Lower bounds from smaller clusters, for charges (−1, −2, +5, −2) of masses (1.5, 1.5, 1, 1)

Four point charges move in continuous three-dimensional space, with H = Σ pᵢ²/2mᵢ + Σᵢ<ⱼ qᵢqⱼ/rᵢⱼ and ħ = 1. Particles 1 to 4 have charges −1, −2, +5, −2 and masses 1.5, 1.5, 1, 1. E is the bottom of the spectrum, at zero total momentum. Labels such as 13 name groups of particles. Bound E by splitting H.

Bounds are rounded outwards (lower ones down, upper ones up), with each ν in the sums over pairs rounded down. Gaps, and percentages of them, come from the printed numbers.

If H is split into pieces, E is at least the sum of their ground energies. An attraction −g/r with kinetic energy νk²/2, where the momentum k is conjugate to the separation, has the ground energy −g²/(2ν). An isolated pair has ν = 1/mᵢ + 1/mⱼ:
attracting pairs | g | ν | energy alone
13 | 5 | 5/3 | −7.5
23 | 10 | 5/3 | −30
34 | 10 | 2 | −25

Drop the repulsions (12, 14, 24) and divide each particle's kinetic energy equally among its attractions. Rounded down, the pairs get ν₁₃ = ν₂₃ = 1; ν₃₄ = 4/3, so E ≥ −½[25/1 + 100/1 + 100/(4/3)] = −100.00. Better, particle 3 gives 0.67 to 23 and 0.33 to 34. Then ν₁₃ = 2/3; ν₂₃ = 1.336; ν₃₄ = 1.33, and E ≥ −½[25/(2/3) + 100/1.336 + 100/1.33] ≥ −93.77.

At zero total momentum p₁ can be eliminated, and any combination Σcₙpₙ with cⱼ − cᵢ = 1 (and c₁ = 0) is conjugate to the separation of i and j. A semidefinite program picks
k₁₃ = 0.83p₂ + p₃ + 0.83p₄, ν₁₃ = 1.202
k₂₃ = −0.57p₂ + 0.43p₃ + 0.09p₄, ν₂₃ = 1.515
k₃₄ = −0.07p₂ − 0.32p₃ + 0.68p₄, ν₃₄ = 1.779
To three decimals, Σνk² is 1.329p₂² + 1.664p₃² + 1.663p₄² + 1.332p₂·p₃ + 1.331p₂·p₄ + 1.338p₃·p₄, and twice the kinetic energy is 1.333p₂² + 1.667p₃² + 1.667p₄² + 1.333p₂·p₃ + 1.333p₂·p₄ + 1.333p₃·p₄. Unrounded, the latter minus the former is positive semidefinite. So E ≥ −½[25/1.202 + 100/1.515 + 100/1.779] ≥ −71.51.

A triple can also keep part of a repulsion. Each takes a positive part of the kinetic form, which fixes its three ν (rounded here, with their shares of the isolated values; the rest of each is spent in triples that lack that pair). Its energy is at least inf (hφ)/φ for its Hamiltonian h and any φ > 0 (Barta). Here log φ is a polynomial of 255 terms in compactified distances, and Bernstein expansions verify the infimum. With optimized shares:
123: potential −2.45/r₁₃ − 2.5/r₂₃ + 2/r₁₂, with ν₁₃ = 0.6461 (39%), ν₂₃ = 0.4279 (26%), ν₁₂ = 0.3144 (24%). Its pair 23 alone would have −7.303, and the triple is above −7.787.
134: potential −2.55/r₁₃ − 2.3/r₃₄ + 2/r₁₄, with ν₁₃ = 0.7446 (45%), ν₃₄ = 0.4891 (24%), ν₁₄ = 0.5096 (31%). Its pair 34 alone would have −5.408, and the triple is above −5.979.
234: potential −7.5/r₂₃ − 7.7/r₃₄ + 4/r₂₄, with ν₂₃ = 1.228 (74%), ν₃₄ = 1.489 (74%), ν₂₄ = 1.050 (63%). Its pair 23 alone would have −22.90, and the triple is above −31.618.
So E ≥ −7.787 − 5.979 − 31.618 ≥ −45.39.

From above, 200 correlated Gaussians give E ≤ −44.74, in ball arithmetic. Relative to that energy:
pieces | E ≥ | gap | seconds
pairs, equal shares | −100.00 | 124% | –
pairs, tuned shares | −93.77 | 110% | –
pairs, mixed momenta | −71.51 | 60% | 0.03
triples | −45.39 | 1.5% | 51
Thus −45.39 ≤ E ≤ −44.74, from the row for triples. Triples close 98% of the gap that pairs leave.

The rest is uncertified. The triples' own trial energies add up to −45.23, so up to about 25% of their gap comes from bounding them, and the rest from the splitting. With the repulsions dropped, the best triples would give about −70.3. In the Gaussian state the repulsion is 2.90 (12), 2.70 (14) and 12.6 (24), or 68% of the pairs' gap of 26.77. Each triple's mean in that state exceeds its bound. The last column is the loss, relative to |E|, of the best splitting without that triple and its copies.
triple | mean | excess, over all copies | loss without it
123 | −7.561 | 0.226 | 10%
134 | −5.763 | 0.216 | 8.7%
234 | −31.417 | 0.201 | 34%

The relaxations' optimal ⟨1/r⟩, beside the Gaussian state's:
pairs | coupling | pairs' optimum | triples' optimum | Gaussians
12 | +2 | dropped | 1.6 | 1.45
13 | −5 | 4.16 | 2.0 | 1.57
14 | +2 | dropped | 1.5 | 1.35
23 | −10 | 6.60 | 5.6 | 5.64
24 | +4 | dropped | 3.0 | 3.14
34 | −10 | 5.62 | 4.3 | 4.34